Bounds on the magnetization curve of the spin-1 Heisenberg antiferromagnet on the bilayer Cairo pentagonal lattice, J = (1, 1, 1, 1)

Spins 1 sit on the infinite bilayer Cairo pentagonal lattice. Its 2D cell has twelve sites (A1 to A4, B1 to B8), and B7(0,−1) is B7 shifted by (0,−1) cells. Each cell's 26 bonds form four symmetry classes:
class 1, J₁ = 1: A1–B1, A1–B2, A1–B3, A1–B7(0,−1), A2–B4, A2–B5(0,1), A2–B6, A2–B8(1,0), A3–B1(1,0), A3–B2, A3–B3(1,1), A3–B7, A4–B4, A4–B5(−1,0), A4–B6(0,−1), A4–B8 (in a layer, making separate nets)
class 2, J₂ = 1: B1–B7, B2–B3(1,0), B4–B5, B6–B8 (in a layer, making dimers)
class 3, J₃ = 1: A1–A4, A2–A3 (rungs, making dimers)
class 4, J₄ = 1: B1–B8, B2–B4, B3–B5(−1,0), B6–B7 (rungs, making dimers)
H = Σ J Sᵢ·Sⱼ − h Σ Sᶻᵢ counts each bond once, with ħ = 1. Bound the ground-state energy per site e at every h ≥ 0, and the field h* at which all spins become polarized.

Decimal bounds and ranges are rounded outwards (lower ends down, upper ends up), the cone's coefficient of sin²θ up and its highest h down. Gaps and the trial energy's size come from the rounded bounds.

Let c₁, c₂, c₃, c₄ be the mean of ⟨S·S⟩ over each class, and m that of ⟨Sᶻ⟩, which by site letter is m = (1/3)m(A) + (2/3)m(B). Then e = (4/3)c₁ + (1/3)c₂ + (1/6)c₃ + (1/3)c₄ − hm. A piece with total spin T has Tᶻ ≤ T, so any rising line under its levels, plotted against T, is an operator inequality in Tᶻ. Averaged over the piece's symmetry copies, it holds for these means in any state. S₁, S₂, … are a piece's spins as listed, and a sum of spins shares its letter with its quantum number.

The bond A1–B1 has levels −2, −1, 1 at T = 0, 1, 2, so c₁ ≥ max[−2, m(A) + m(B) − 2, 2m(A) + 2m(B) − 3].
The bond B1–B7 likewise gives c₂ ≥ max[−2, 2m(B) − 2, 4m(B) − 3].
The bond A1–A4 likewise gives c₃ ≥ max[−2, 2m(A) − 2, 4m(A) − 3].
The bond B1–B8 likewise gives c₄ ≥ max[−2, 2m(B) − 2, 4m(B) − 3].
(a) On the four-arm star {A1, B1, B2, B3, B7(0,−1)}, K = S₂+S₃+S₄+S₅ and T = S₁+K give S₁·K = (1/2)T(T+1) − (1/2)K(K+1) − 1. Its lowest level for each T is −2, −3, −4, −5, −1, 4 at T = 0, 1, 2, 3, 4, 5, and Tᶻ averages to m(A) + 4m(B). So
  4c₁ ≥ max[−5, 4m(A) + 16m(B) − 17, 5m(A) + 20m(B) − 21].
(b) On the square {B1, B6, B7, B8} (opposite corners first), K = S₁+S₂, L = S₃+S₄ and T = K+L give K·L = (1/2)T(T+1) − (1/2)L(L+1) − (1/2)K(K+1). Its lowest level for each T is −6, −5, −3, 0, 4 at T = 0, 1, 2, 3, 4, and Tᶻ averages to 4m(B). So
  2c₂ + 2c₄ ≥ max[−6, 4m(B) − 6, 8m(B) − 7, 12m(B) − 9, 16m(B) − 12].
(c) The square {A1, B4, A4, B2} (opposite corners first) has the levels of (b), and Tᶻ averages to 2m(A) + 2m(B). So
  2c₁ + c₃ + c₄ ≥ max[−6, 2m(A) + 2m(B) − 6, 4m(A) + 4m(B) − 7, 6m(A) + 6m(B) − 9, 8m(A) + 8m(B) − 12].

Minimizing e under these, with c₁ ≤ 1, c₂ ≤ 1, c₃ ≤ 1, c₄ ≤ 1, |m(A)| ≤ 1 and |m(B)| ≤ 1, gives a broken line:
h | optimal c₁, c₂, c₃, c₄ | optimal m(A), m(B) | e ≥
0 to 1 | −5/4, −3/2, −2, −3/2 | 0, 0 | −3
1 to 2 | −5/4, −3/2, −3/2, −1 | 1/4, 1/4 | −11/4 − (1/4)h
2 to 3 | −5/4, −3/2, −1/2, −1 | 1/2, 1/4 | −31/12 − (1/3)h
3 to 5 | −5/4, −1, −1, −1/2 | 1/4, 1/2 | −7/3 − (5/12)h
5 to 33/4 | −1, 0, −1, 0 | 1/4, 3/4 | −3/2 − (7/12)h
33/4 to 17/2 | −1/4, 1/2, −3/4, 1/2 | 1/2, 7/8 | −1/8 − (3/4)h
17/2 to 28/3 | 0, 3/5, −3/5, 3/5 | 3/5, 9/10 | 3/10 − (4/5)h
above 28/3 | 1, 1, 1, 1 | 1, 1 | 13/6 − h
As e is concave in h, and its slope is at least −1, only the corners need proof, each by a positive combination of the inequalities. For example:
  h = 0: e = (1/6)c₃ + (4/3)c₁ + (1/3)(c₂ + c₄) ≥ −1/3 − 5/3 − 1 = −3
  h = 5: e = (c₁ − m(A) − m(B)) + (1/6)(c₂ − 4m(B)) + (1/6)(c₂ + c₄ − 6m(B)) + (1/6)(2c₁ + c₃ + c₄ − 4m(A) − 4m(B)) ≥ −2 − 1/2 − 3/4 − 7/6 = −53/12
  h = 28/3: e = (28/27)(c₁ − 2m(A) − 2m(B)) + (1/3)(c₂ − 4m(B)) + (1/6)(c₃ − 4m(A)) + (1/3)(c₄ − 4m(B)) + (2/27)(4c₁ − 5m(A) − 20m(B)) ≥ −28/9 − 1 − 1/2 − 1 − 14/9 = −43/6

Trial states give upper bounds. In the cone state the spins have azimuth 0° at A1, 90° at A2, 270° at A3, 180° at A4, 225° at B1, 135° at B2, 135° at B3, 315° at B4, 135° at B5, 225° at B6, 45° at B7, 45° at B8, advancing by 180° and 180° per cell along the axes, and one polar angle θ. So e ≤ −1.7761 sin²θ + (13/6) cos²θ − h cos θ, which is least at cos θ ≈ 0.1268 h, up to 1.
State 1 has all spins up: c₁ = 1, c₂ = 1, c₃ = 1, c₄ = 1 and m = 1, so e ≤ 13/6 − h.

The pieces are added one at a time below. Gaps are relative to 1.776, the size of the trial energy at h = 0. The last column is what the inequalities allow once e is at most the trial energy, before that is rounded.
h | e ≥ from bonds | with (a) | with (b) | with (c) | e ≤ | gap | m over its saturated value
0 | −4.334 | −3.334 | −3.000 | −3.000 | −1.776 (cone) | 69% | ≤ 0.53
2 | −4.334 | −3.500 | −3.334 | −3.250 | −2.029 (cone) | 69% | ≤ 0.69
4 | −4.334 | −4.250 | −4.084 | −4.000 | −2.790 (cone) | 68% | ≤ 0.83
6 | −5.167 | −5.167 | −5.084 | −5.000 | −4.058 (cone) | 53% | 0.21 to 0.94
8 | −6.334 | −6.250 | −6.250 | −6.167 | −5.833 (state 1) | 19% | 0.47 to 1.00

Above h = 28/3 the lower bound equals the polarized state's energy, so h* ≤ 28/3. The cone is lower than that state up to h = 7.885. Small tilts εu, with u = −2, 2, −2, 2, 1, 1, 1, −1, −1, −1, 1, −1 on A1, A2, A3, A4, B1, B2, B3, B4, B5, B6, B7, B8, do better. As Σ(uᵢ − uⱼ)² is 144, 0, 32 and 16 by class, they change a cell's energy by ε²/2 times hΣSᵢuᵢ² − ΣJSᵢSⱼ(uᵢ − uⱼ)² = 24h − 192, which is negative for h < 8. So 8.000 ≤ h* ≤ 9.334.